A ring of 23 squares around 1/10 of a flux quantum

· · · · A · ·
· B C D E F ·
· G ○ H I J ·
· K ○ ○ ○ L ·
M N O P Q R S
T U V · · W ·

A flux f = 1/10 threads the hole ○, and the lettered unit squares are field-free, with Neumann walls. Bound the lowest eigenvalue λ₁ of the continuum magnetic Laplacian.

Bounds, including those on the difference between two levels, are rounded outwards (lower ones down, upper ones up). Gaps and that difference come from the printed bounds.

For an upper bound, let ψ have constant modulus, and let its phase change only across the strips from the hole to the outside: C, G, K, L, P and Q of length 1; DH and OV of length 2; AEI and HIJ of length 3. They cross at right angles in H and I, and add like resistors, to Σ1/length = 23/3, so λ₁ ≤ (π/5)²/(23×23/3) ≤ 0.00224.

From below, split ψ into its means on the squares and a remainder, which costs at least π². That gives 1/λ₁ ≤ 1/a + 1/π², where a is the lowest level of the squares' graph Laplacian, with the phase π/5 on NO and UV. Less 0.00141, that matrix has these Gaussian pivots:

square | neighbours | diagonal | pivot
A | E | 0.99859 | 0.999
B | C G | 1.99859 | 1.999
C | B D | 1.99859 | 1.498
D | C E H | 2.99859 | 2.331
E | A D F I | 3.99859 | 2.568
F | E J | 1.99859 | 1.609
G | B K | 1.99859 | 1.273
H | D I | 1.99859 | 1.457
I | E H J | 2.99859 | 1.495
J | F I L | 2.99859 | 1.177
K | G N | 1.99859 | 1.152
L | J R | 1.99859 | 1.127
M | N T | 1.99859 | 1.999
N | K M O U | 3.99859 | 2.613
O | N P V | 2.99859 | 2.616
P | O Q | 1.99859 | 1.616
Q | P R | 1.99859 | 1.380
R | L Q S W | 3.99859 | 2.367
S | R | 0.99859 | 0.576
T | M U | 1.99859 | 1.381
U | N T V | 2.99859 | 1.428
V | O U | 1.99859 | 0.254
W | R | 0.99859 | 5.7×10⁻⁵

All 23 are positive, so a > 0.00141 and λ₁ ≥ 0.00140. On Crouzeix–Raviart triangles of diameter h:

h | edges | Liu's bound | linear Ritz | gap/Ritz | time
1 | 157 | 0.00153 | 0.00188 | 19% | 20 ms
1/2 | 590 | 0.00162 | 0.00176 | 8.0% | 30 ms
1/4 | 2284 | 0.001659 | 0.001715 | 3.3% | 50 ms
1/8 | 8984 | 0.001675 | 0.001698 | 1.4% | 0.2 s

Given Liu's bound on a higher level, Lehmann–Goerisch with quartic elements encloses two.

f | graph bound | given | λ₁ | λ₂ | strips' bound
1/10 | 0.00140 | λ₃ ≥ 0.208 | 0.001686 to 0.001687 | 0.1097 to 0.1098 | 3π²/13225 ≤ 0.00224
1/5 | 0.00561 | λ₃ ≥ 0.223 | 0.006712 to 0.006713 | 0.09408 to 0.09410 | 12π²/13225 ≤ 0.00896
3/10 | 0.0124 | λ₃ ≥ 0.239 | 0.01497 to 0.01498 | 0.07564 to 0.07566 | 27π²/13225 ≤ 0.0202
2/5 | 0.0218 | λ₃ ≥ 0.251 | 0.02623 to 0.02624 | 0.05754 to 0.05755 | 48π²/13225 ≤ 0.0359
9/20 | 0.0273 | λ₃ ≥ 0.254 | 0.03276 to 0.03277 | 0.04923 to 0.04924 | 243π²/52900 ≤ 0.0454
1/2 | 0.0316 | λ₃ ≥ 0.255 | 0.03786 to 0.03787 | 0.04353 to 0.04355 | 3π²/529 ≤ 0.0560

At f = 1/2 they avoid crossing by 0.00566 to 0.00569, and the lower quartic state has these probabilities, in percent and uncertified:

  ·   ·   ·   · 6.5   ·   ·
  · 0.8 2.3 4.7 6.3 6.9   ·
  · 0.1   ○ 5.4 6.4 7.1   ·
  · 0.4   ○   ○   ○ 7.4   ·
1.6 1.6 2.5 4.2 6.1 7.5 8.1
1.9 2.0 2.4   ·   · 7.8   ·